Cutting a ring of 15 sites into fragments: lower bounds in the Hubbard model

The 15 sites have one orbital each, and the 15 bonds are 1–2–…–15 and 1–15. The Hamiltonian is H = −t Σ hᵢⱼ + U Σ nᵢ↑nᵢ↓, where hᵢⱼ = Σσ (c†ᵢσ cⱼσ + h.c.) hops along a bond. Here t = −1 and U = 4, so energies are in units of |t|.

We bound E₀, the lowest energy of this finite lattice model with 14 electrons, using interacting pieces of at most four sites.

Bounds are rounded outwards (lower ones down, upper ones up). Gaps and percentages come from the printed numbers.

From above, the best determinant found, which breaks spin symmetry with |n↑ − n↓| up to 0.77, gives −7.863 and a matrix-product state of bond dimension 200 gives E₀ ≤ −9.809, with a hopping energy of −15.1. For a lower bound, put xᵢ = nᵢ − 1 and qᵢ = xᵢ²/2. Since Σxᵢ = −1, the on-site terms equal 4Σqᵢ − 2, and any multiple μ(Σxᵢ + 1) can be subtracted. If H is cut into pieces, E₀ is at least the sum of their lowest eigenvalues, each taken over all electron numbers N and spins S (Anderson's bound).

Start with the bonds. Each term is shared equally among those of the 15 pieces that contain it. Here μ = −2.4, which leaves a constant of 0.4. Like pieces share a row.

piece | how many | N, S | energy ≥
h₁₂ + 2(q₁ + q₂) + 1.2(x₁ + x₂) | 15 | 2, 0 | −1.237

So E₀ ≥ 0.4 − 15×1.237 = −18.155.

The next table tunes the shares, then adds a free-electron piece that spans the whole graph (its minimum is −Σ|one-electron levels|), and then lets overlapping pieces trade terms Sᵢ·Sⱼ, xᵢxⱼ and longer hops that cancel in the sum. Each entry has its own tuned μ.

pieces | how many | sites in each | equal | tuned | free piece | trades | gap/hopping energy | seconds
bonds | 15 | 2 | −18.07 | −18.07 | −15.68 | −15.68 | 39% | 0.1
stars (a site and its neighbours) | 15 | 3 | −12.77 | −12.28 | −12.28 | −12.26 | 16% | 0.2
connected sets of four | 15 | 4 | −12.37 | −11.44 | −11.44 | −11.25 | 9.5% | 0.3

For the connected sets of four, the three steps remove 36%, 0% and 7% of the equal shares' gap.

Here is a whole certificate on the connected sets of four, with the shares from the column “trades” rounded. Here μ = −0.81, which leaves a constant of −1.19. Copies are images under the symmetries of H. A piece's slack is its mean in the symmetry-averaged trial state less its bound.

piece | copies | N, S | energy ≥ | slack
0.31(h₁₂ + h₃₄) + 0.06h₁₄ + 0.33h₂₃ + 0.14(q₁ + q₄) + 1.86(q₂ + q₃) + 0.03(x₁ + x₄) + 0.36(x₂ + x₃) − 0.29(x₁x₂ + x₃x₄) + 0.58x₂x₃ − 0.07(S₁·S₂ + S₃·S₄) + 0.14S₂·S₃ | 15 | 3, 1/2 | −0.585 | 0.075
0.05(h₁₂ + h₁,₁₅ + h₂₃ + h₃₄ + h₄₅ + h₅₆ + h₆₇ + h₇₈ + h₈₉ + h₉,₁₀ + h₁₀,₁₁ + h₁₁,₁₂ + h₁₂,₁₃ + h₁₃,₁₄ + h₁₄,₁₅) − 0.06(h₁₄ + h₁,₁₃ + h₂₅ + h₂,₁₄ + h₃₆ + h₃,₁₅ + h₄₇ + h₅₈ + h₆₉ + h₇,₁₀ + h₈,₁₁ + h₉,₁₂ + h₁₀,₁₃ + h₁₁,₁₄ + h₁₂,₁₅) + 0.03(x₁ + x₂ + x₃ + x₄ + x₅ + x₆ + x₇ + x₈ + x₉ + x₁₀ + x₁₁ + x₁₂ + x₁₃ + x₁₄ + x₁₅) | 1 | free | −1.433 | 0.460

So E₀ ≥ −1.19 − 15×0.585 − 1.433 = −11.398. The slacks of all copies add up to 1.585, which is this certificate's gap up to rounding, and 71% of that lies in the piece on {1, 2, 3, 4} and its images. The best entry in the table of all the cuts gives −11.25 ≤ E₀ ≤ −9.809.